XY network of seven spins with a mode that reaches two spins

With Pauli matrices X, Y, Z, and no cut-off on the quanta, whose energy is the unit,
H = h + a†a + gV(a + a†), g = 0.5,
h = X₁ + X₂ + X₃ + X₄ + X₅ + X₆ + X₇ + 0.5(X₁X₂ + Y₁Y₂ + X₂X₃ + Y₂Y₃ + X₂X₆ + Y₂Y₆ + X₂X₇ + Y₂Y₇ + X₃X₄ + Y₃Y₄ + X₃X₅ + Y₃Y₅ + X₃X₆ + Y₃Y₆ + X₄X₅ + Y₄Y₅),
V = Z₅ + Z₇.
Enclose the lowest energy E.

Bounds are rounded outwards (lower ones down, upper ones up). Gaps come from the printed numbers.

h has the lowest level −6.020. With |A|² = A†A, dropping |a + gV|² leaves h − 0.25V² ≥ −6.562, where
V² = 2 + 2Z₅Z₇.
The bound ignores the commutators
C = [h, V] = −2i(Y₅ + Y₇) − i(X₂Y₇ − Y₂X₇ + X₃Y₅ − Y₃X₅ + X₄Y₅ − Y₄X₅),
D = [V, C] = −4(X₅ + X₇) − 2(X₂X₇ + Y₂Y₇ + X₃X₅ + Y₃Y₅ + X₄X₅ + Y₄Y₅),
C†C = 14 + 4(X₂ + X₃ + X₄) − 2(Z₂Z₇ − X₃X₄ − Y₃Y₄ + Z₃Z₅ + Z₄Z₅) + 8Y₅Y₇ + 4(X₂Y₅Y₇ − Y₂Y₅X₇ + X₃Y₅Y₇ − Y₃X₅Y₇ + X₄Y₅Y₇ − Y₄X₅Y₇) + 2(X₂X₃Y₅Y₇ − X₂Y₃X₅Y₇ − Y₂X₃Y₅X₇ + Y₂Y₃X₅X₇ + X₂X₄Y₅Y₇ − X₂Y₄X₅Y₇ − Y₂X₄Y₅X₇ + Y₂Y₄X₅X₇).

Eigenstates have ⟨[H, Va]⟩ = ⟨(C − V)a − gV²⟩ = 0. Adding cg times this and its adjoint turns the square into |a + g(1 − c)V − gcC|², and leaves h − g²[(1 + c²)V² − c(1 − c)D + c²C†C]. Its lowest level, a lower bound on E for any c, is at least −6.377 at c = 0.1, −6.330 at 0.15, −6.313 at 0.2, −6.329 at 0.25 and −6.380 at 0.3 (near the best of eleven values tried, 50 ms in all). For c = 0.2 the operator is
h − 0.26V² + 0.04D − 0.01C†C = −0.66 + X₁ + X₆ + 0.96(X₂ + X₃ + X₄) + 0.84(X₅ + X₇) + 0.5(X₁X₂ + Y₁Y₂ + X₂X₃ + Y₂Y₃ + X₂X₆ + Y₂Y₆ + X₃X₆ + Y₃Y₆) + 0.42(X₂X₇ + Y₂Y₇ + X₃X₅ + Y₃Y₅ + X₄X₅ + Y₄Y₅) + 0.02(Z₂Z₇ + Z₃Z₅ + Z₄Z₅) + 0.48(X₃X₄ + Y₃Y₄) − 0.08Y₅Y₇ − 0.52Z₅Z₇ − 0.04(X₂Y₅Y₇ − Y₂Y₅X₇ + X₃Y₅Y₇ − Y₃X₅Y₇ + X₄Y₅Y₇ − Y₄X₅Y₇) − 0.02(X₂X₃Y₅Y₇ − X₂Y₃X₅Y₇ − Y₂X₃Y₅X₇ + Y₂Y₃X₅X₇ + X₂X₄Y₅Y₇ − X₂Y₄X₅Y₇ − Y₂X₄Y₅X₇ + Y₂Y₄X₅X₇).

The adiabatic bound works with the coordinate q = (a + a†)/2 instead. The zero-point energy of an oscillator of frequency κ gives a†a ≥ (1 − κ²)q² − (1 − κ)/2, and what is left can be minimized at each q. The lowest level of h + qV is concave in q, so it lies above its chords, and its slope is at most 2 in size. At q = 0, ±0.2, …, ±1.2 it is at least −6.021, −6.06, −6.211, −6.441, −6.706, −6.997, −7.309. With κ = 0.35 the worst piece is −5.646 − 1.325q + 0.8775q² − 0.325, at q ≈ 0.755, so E ≥ −6.472. A finer and wider grid gives −6.469 at κ = 0.35, and a coherent state at q = 0.65 gives E ≤ −6.081.

Ritz gives −6.164 with 1 quantum, −6.1951 with 2 and −6.20411 with 4. From below, E ≥ x if every 128×128 pivot Fₙ = h + n − x − (n + 1)g²VFₙ₊₁⁻¹V is positive, where a completed square shows Fₙ ≥ n/2 for large n. With that and Ritz at 17 quanta, E is in [−6.2044064, −6.2044063] (0.4 s). Relative to the shift from h's level (≈ 0.184) the gaps are 194% (square), 59% (commutator) and 144% (adiabatic).

uncertified means | h | V² | D | C†C
lowest level at c = 0 | −5.97 | 2.37 | 9.82 | 11.79
at c = 0.2 | −5.97 | 2.35 | 9.74 | 12.06
Ritz state, with ⟨a†a⟩ ≈ 0.13 | −5.85 | 2.26 | 9.27 | 14.13

As g varies, with the lower bounds on the left:
g | square | commutator (c) | adiabatic (κ) | E | coherent state
0.125 | −6.052 | −6.037 (0.2) | −6.041 (0.96) | [−6.030, −6.029] | −6.020
0.25 | −6.146 | −6.086 (0.2) | −6.111 (0.82) | [−6.059, −6.058] | −6.020
0.375 | −6.312 | −6.174 (0.2) | −6.236 (0.6) | [−6.113, −6.112] | −6.020
0.5 | −6.562 | −6.313 (0.2) | −6.469 (0.35) | [−6.205, −6.204] | −6.081
0.75 | −7.378 | −7.097 (0.15) | −7.370 (0.15) | [−6.955, −6.954] | −6.901
1 | −8.838 | −8.567 (0.1) | −8.941 (0.05) | [−8.473, −8.472] | −8.455